Bose–Hubbard model on the kagome bilayer at fixed chemical potential: moment bootstrap

Each site of the infinite kagome bilayer (one layer directly above the other) holds any number of bosons, n = b†b. A site has 4 in-plane bonds and 1 interlayer bond.
H = −Σ_in-plane (b_i†b_j + h.c.) − Σ_interlayer (b_i†b_j + h.c.) + 2 Σ n_i(n_i − 1) − (9/2) Σ n_i.
Bound e, the lowest energy per site over all particle numbers.

Bounds and proved ranges are rounded outwards (lower ends down, upper ends up). Gaps come from the rounded bounds.

For a first lower bound, dropping (b_i − b_j)†(b_i − b_j) ≥ 0 from every bond leaves 2n(n − 1) − (19/2)n on each site. For n = 0, 1, 2, … this convex function starts 0, −19/2, −15, −33/2, −14, −15/2, so e ≥ −33/2.

Trial states give the upper bounds −13.176 from a mean-field product with ⟨n⟩ = 2.64 and |⟨b⟩| = 1.56; −13.222 from a product of clusters of 3 sites.

The bootstrap works with the moments of a large periodic lattice's ground state, which stays a ground state when averaged over the space group, complex conjugation and the global phase. Let 1 be a neighbour of site 0 across an in-plane bond and 2 be a neighbour across an interlayer bond, and average over the choices. Then
e = −(9/2)⟨n⟩ + 2⟨b†²b²⟩ − 4⟨b₀†b₁⟩ − ⟨b₀†b₂⟩.
Minimizing this under constraints that the ground state obeys gives a lower bound. For any operators O, the matrix ⟨O†O′⟩ is positive (positivity), and ⟨[H, O]⟩ = 0 (stationarity). As no O can lower the energy, the matrix G(O, O′) = ½⟨O†[H, O′] + O′†[H, O]⟩ is positive too (stability). For example,
G(b, b) = (9/2)⟨n⟩ − 4⟨b†²b²⟩ + 4⟨b₀†b₁⟩ + ⟨b₀†b₂⟩
G(b†, b†) = −9/2 + (7/2)⟨n⟩ + 4⟨b†²b²⟩ − 4⟨b₀†b₁⟩ − ⟨b₀†b₂⟩
G(n, n) = 4⟨b₀†b₁⟩ + ⟨b₀†b₂⟩
G(b², b²) = 5⟨b†²b²⟩ − 8⟨b†³b³⟩ + 8⟨b₀†²b₀b₁⟩ + 2⟨b₀†²b₀b₂⟩
G(b†b², b†b²) = ½⟨b†²b²⟩ − (15/2)⟨b†³b³⟩ − 4⟨b†⁴b⁴⟩ + 8⟨b₀†²b₀b₁⟩ + 2⟨b₀†²b₀b₂⟩ + 4⟨b₀†³b₀²b₁⟩ + ⟨b₀†³b₀²b₂⟩
G(b†², b†²) = −10 + 28⟨n⟩ + 43⟨b†²b²⟩ + 8⟨b†³b³⟩ − 16⟨b₀†b₁⟩ − 4⟨b₀†b₂⟩ − 8⟨b₀†²b₀b₁⟩ − 2⟨b₀†²b₀b₂⟩
G(b, b†b²) = ½⟨b†²b²⟩ − 4⟨b†³b³⟩ + 4⟨b₀†²b₀b₁⟩ + ⟨b₀†²b₀b₂⟩

The first rung is positivity for the operators 1, b₀², b₀³, and b, b† and n on site 0 and its 5 neighbours. Later rungs add stationarity and stability, which grow with the moments in use, and these groups of operators with their adjoints (not counting any that the first rung has):
hops (10 operators): b_i†b_j, n_j on bonds at site 0
far (24 operators): b within two steps
cubics (52 operators): b_i, n_i b_i, n_i b_j, b_i†b_j² on the hops' bonds
pairs (21 operators): b_i², b_i b_j there
quartics (31 operators): b_i†²b_i², b_i†²b_i b_j, n_i n_j there
integers: ⟨O†(n₀ − m)(n₀ − m − 1)O′⟩ is positive, for m = 0…3 and O of degree 2 or less
Each dual certificate is checked in interval arithmetic. Its residual is controlled by a priori bounds ⟨b†ᵏbᵏ⟩ ≤ 3.4, 8.1, 17, 32, … for k = 1, 2, …, which follow from G(bᵏ, bᵏ) ≥ 0.

Each row keeps the earlier constraints. Where there was a choice, the first column shows the gap that each candidate would leave, and the best was taken. Gaps to −13.222 are relative to the size of the best trial state's hopping energy, which is 12.2.
gap if added | added | moments | largest matrix | e ≥ | gap | seconds (other candidates excluded)
– | first rung | 13 | 7 | −16.532 | 27% | 0.04
– | stationarity and stability | 23 | 7 | −16.532 | 27% | 0.04
hops 5.0%, far 27%, cubics 8.3%, pairs 27%, quartics 20%, integers 27% | hops | 122 | 17 | −13.830 | 5.0% | 0.1
far 5.0%, cubics 3.6%, pairs 4.0%, quartics 3.4%, integers 5.0% | quartics | 300 | 48 | −13.635 | 3.4% | 0.4
far 3.3%, cubics 2.9%, pairs 3.4%, integers 3.3% | cubics | 804 | 48 | −13.578 | 2.9% | 2
far 2.1%, pairs 2.9%, integers 2.9% | far | 1121 | 48 | −13.474 | 2.1% | 5
pairs 2.1%, integers 2.1% | pairs | 1121 | 48 | −13.473 | 2.1% | 5
– | integers | 1121 | 48 | −13.473 | 2.1% | 7
The last rung has 106 stationarity equations. Its gap is 4.0% without stability, 3.4%* without quartics, 3.3% without cubics, 2.9% without far, 2.8% without hops and still 2.1% without any one of stationarity, pairs or integers. An asterisk means that the solver stalled short of the optimum, and the entry is the best that was certified with those constraints or some of them.

Some optimal moments of the first and last rungs follow. They are uncertified, and quantities at an optimum use their unrounded values. Extremizing a moment on the last rung, with the energy held below the best trial state's, proves a range for it. A dash marks a first-rung moment that isn't in e, or a range that wasn't calculated.
moment | first rung | last rung | proved range
⟨n⟩ | 2.87 | 2.68 | 2.58 to 2.74
⟨b†²b²⟩ | 5.39 | 5.54 | 5.16 to 5.81
⟨b₀†b₁⟩ | 2.87 | 2.50 | 2.36 to 2.56
⟨b₀†b₂⟩ | 2.875 | 2.500 | –
⟨n₀n₁⟩ | – | 7.000 | –
⟨b†³b³⟩ | – | 8.593 | –
At the last optimum, G(b, b†b²)² ≤ G(b, b) G(b†b², b†b²) reads 2.29² ≤ 2.39 × 9.92. The density is strictly between 2 and 3, which excludes a Mott insulator of integer filling. In all, −13.473 ≤ e ≤ −13.222. Fitted to the last rung's moments, the operator A ≈ b₀ + 0.34n₀b₀ − 0.37 Σ_in-plane b_j − 0.2 Σ_interlayer b_j + 0.026n₀ Σ_in-plane b_j + 0.0045n₀ Σ_interlayer b_j − 0.047 Σ_in-plane n_j b_j + 0.028 Σ_interlayer n_j b_j has ⟨A†A⟩ = 0.0030 before rounding, against 2.7 for its first term alone, so its square is a nearly tight constraint.

With stationarity, stability, hops, quartics and cubics added, at other chemical potentials:
coefficient of Σ n | e ≥ | trial state's e | ⟨n⟩
−5/2 | −8.74 | −8.43 | 1.99 to 2.26
−7/2 | −11.03 | −10.70 | 2.26 to 2.51
−11/2 | −16.39 | −16.03 | 2.78 to 3.03
−13/2 | −19.46 | −19.07 | 3.04 to 3.28